Lower bounds from smaller clusters, for charges (+2, −1, −1, +1, −2) of masses (5, 5, 5, 1, 1)

Five point charges move in continuous three-dimensional space, with H = Σ pᵢ²/2mᵢ + Σᵢ<ⱼ qᵢqⱼ/rᵢⱼ and ħ = 1. Particles 1 to 5 have charges +2, −1, −1, +1, −2 and masses 5, 5, 5, 1, 1. E is the bottom of the spectrum, at zero total momentum, with identical particles symmetric in space. Labels such as 12 name groups of particles. Bound E by splitting H.

Bounds are rounded outwards (lower ones down, upper ones up). Gaps, and percentages of them, come from the printed numbers.

If H is split into pieces, E is at least the sum of their ground energies. An attraction −g/r with kinetic energy νk²/2, where the momentum k is conjugate to the separation, has the ground energy −g²/(2ν). An isolated pair has ν = 1/mᵢ + 1/mⱼ:
attracting pairs | g | ν | energy alone
12, 13 | 2 | 0.4 | −5
15 | 4 | 1.2 | −20/3
24, 34 | 1 | 1.2 | −5/12
45 | 2 | 2 | −1

Drop the repulsions (14, 23, 25, 35) and divide each particle's kinetic energy equally among its attractions. Rounded down, the pairs get ν₁₂ = ν₁₃ = 1/6; ν₁₅ = 17/30; ν₂₄ = ν₃₄ = 13/30; ν₄₅ = 5/6, so E ≥ −½[2 × 4/(1/6) + 16/(17/30) + 2 × 1/(13/30) + 4/(5/6)] ≥ −42.826. Better, particle 1 gives 0.5 to 12 and 0.5 to 13; 2 gives all to 12; 3 gives all to 13; 4 gives 0.25 to 24, 0.25 to 34 and 0.5 to 45; 5 gives all to 15. Then ν₁₂ = ν₁₃ = 0.3; ν₁₅ = 1; ν₂₄ = ν₃₄ = 0.25; ν₄₅ = 0.5, and E ≥ −½[2 × 4/0.3 + 16/1 + 2 × 1/0.25 + 4/0.5] ≥ −29.334.

At zero total momentum p₁ can be eliminated, and any combination Σcₙpₙ with cⱼ − cᵢ = 1 (and c₁ = 0) is conjugate to the separation of i and j. A semidefinite program picks
k₁₂ = p₂ + 0.268p₃ + 0.412p₄ + 0.229p₅, ν₁₂ = 0.356
k₁₃ = 0.268p₂ + p₃ + 0.412p₄ + 0.229p₅, ν₁₃ = 0.356
k₁₅ = 0.099p₂ + 0.099p₃ + 0.245p₄ + p₅, ν₁₅ = 1.079
k₂₄ = −0.124p₂ + 0.03p₃ + 0.876p₄ + 0.07p₅, ν₂₄ = 0.388
k₃₄ = 0.03p₂ − 0.124p₃ + 0.876p₄ + 0.07p₅, ν₃₄ = 0.388
k₄₅ = −0.032p₂ − 0.032p₃ − 0.698p₄ + 0.302p₅, ν₄₅ = 0.854
To three decimals, Σνk² is 0.399p₂² + 0.399p₃² + 1.197p₄² + 1.198p₅² + 0.399p₂·p₃ + 0.399p₂·p₄ + 0.399p₂·p₅ + 0.399p₃·p₄ + 0.399p₃·p₅ + 0.398p₄·p₅, and twice the kinetic energy is 0.4p₂² + 0.4p₃² + 1.2p₄² + 1.2p₅² + 0.4p₂·p₃ + 0.4p₂·p₄ + 0.4p₂·p₅ + 0.4p₃·p₄ + 0.4p₃·p₅ + 0.4p₄·p₅. Unrounded, the latter minus the former is positive semidefinite. So E ≥ −½[2 × 4/0.356 + 16/1.079 + 2 × 1/0.388 + 4/0.854] ≥ −23.570.

A triple can also keep part of a repulsion. Each takes a positive part of the kinetic form, which fixes its three ν (rounded here, with their shares of the isolated values; the rest of each is spent in triples that lack that pair). Its energy is at least inf (hφ)/φ for its Hamiltonian h and any φ > 0 (Barta). Here log φ is a polynomial of 255 terms in compactified distances, and Bernstein expansions verify the infimum. With optimized shares:
123: potential −0.74/r₁₂ − 0.74/r₁₃ + 0.85/r₂₃, with ν₁₂ = 0.1453 (36%), ν₁₃ = 0.1453 (36%), ν₂₃ = 0.0232 (5.8%). Its pair 12 alone would have −1.884, and the triple is above −1.9009.
125 (and likewise 135): potential −1.1/r₁₂ − 1.6/r₁₅ + 1.52/r₂₅, with ν₁₂ = 0.2135 (53%), ν₁₅ = 0.4463 (37%), ν₂₅ = 0.3073 (26%). Its pair 15 alone would have −2.868, and the triple is above −2.8955.
124 (and likewise 134): potential −0.16/r₁₂ − 0.4/r₂₄ + 0.37/r₁₄, with ν₁₂ = 0.03548 (8.9%), ν₂₄ = 0.21354 (18%), ν₁₄ = 0.07494 (6.2%). Its pair 24 alone would have −0.3746, and the triple is above −0.3881.
234: potential −0.19/r₂₄ − 0.19/r₃₄ + 0.15/r₂₃, with ν₂₄ = 0.1643 (14%), ν₃₄ = 0.1643 (14%), ν₂₃ < 0.0001. Its pair 24 alone would have −0.1099, and the triple is above −0.1590.
245 (and likewise 345): potential −0.41/r₂₄ − 0.41/r₄₅ + 0.48/r₂₅, with ν₂₄ = 0.2971 (25%), ν₄₅ = 0.3159 (16%), ν₂₅ = 0.0003 (0.025%). Its pair 24 alone would have −0.2829, and the triple is above −0.2900.
145: potential −0.8/r₁₅ − 1.18/r₄₅ + 1.26/r₁₄, with ν₁₅ = 0.3035 (25%), ν₄₅ = 0.6604 (33%), ν₁₄ = 0.0685 (5.7%). Its pair 15 alone would have −1.054, and the triple is above −1.0678.
So E ≥ −1.9009 − 2 × 2.8955 − 2 × 0.3881 − 0.1590 − 2 × 0.2900 − 1.0678 ≥ −10.275.

From above, 300 correlated Gaussians give E ≤ −8.370, in ball arithmetic. Relative to that energy:
pieces | E ≥ | gap | seconds
pairs, equal shares | −42.826 | 412% | –
pairs, tuned shares | −29.334 | 250% | –
pairs, mixed momenta | −23.570 | 182% | 0.03
triples | −10.275 | 23% | 130
Thus −10.275 ≤ E ≤ −8.370, from the row for triples. Triples close 87% of the gap that pairs leave.

The rest is uncertified. The triples' own trial energies add up to −10.152, so up to about 6.5% of their gap comes from bounding them, and the rest from the splitting. With the repulsions dropped, the best triples would give about −23.1. In the Gaussian state the repulsion is 1.16 (14), 2.48 (23) and 2.69 (25, 35), or 42% of the pairs' gap of 15.200. Each triple's mean in that state exceeds its bound. The last column is the loss, relative to |E|, of the best splitting without that triple and its copies.
triple | mean | excess, over all copies | loss without it
123 | −1.6335 | 0.2674 | 21%
125 (×2) | −2.6713 | 0.4484 | 57%
124 (×2) | −0.3212 | 0.1338 | 6.0%
234 | 0.2296 | 0.3886 | 0.90%
245 (×2) | −0.1504 | 0.2792 | 7.7%
145 | −0.6814 | 0.3864 | 12%

The relaxations' optimal ⟨1/r⟩, beside the Gaussian state's:
pairs | coupling | pairs' optimum | triples' optimum | Gaussians
12, 13 | −2 | 5.62 | 2.9 | 4.14
14 | +2 | dropped | 0.41 | 0.581
15 | −4 | 3.71 | 2.0 | 0.833
23 | +1 | dropped | 0.67 | 2.48
24, 34 | −1 | 2.58 | 1.1 | 0.587
25, 35 | +2 | dropped | 0.47 | 0.673
45 | −2 | 2.34 | 0.85 | 1.00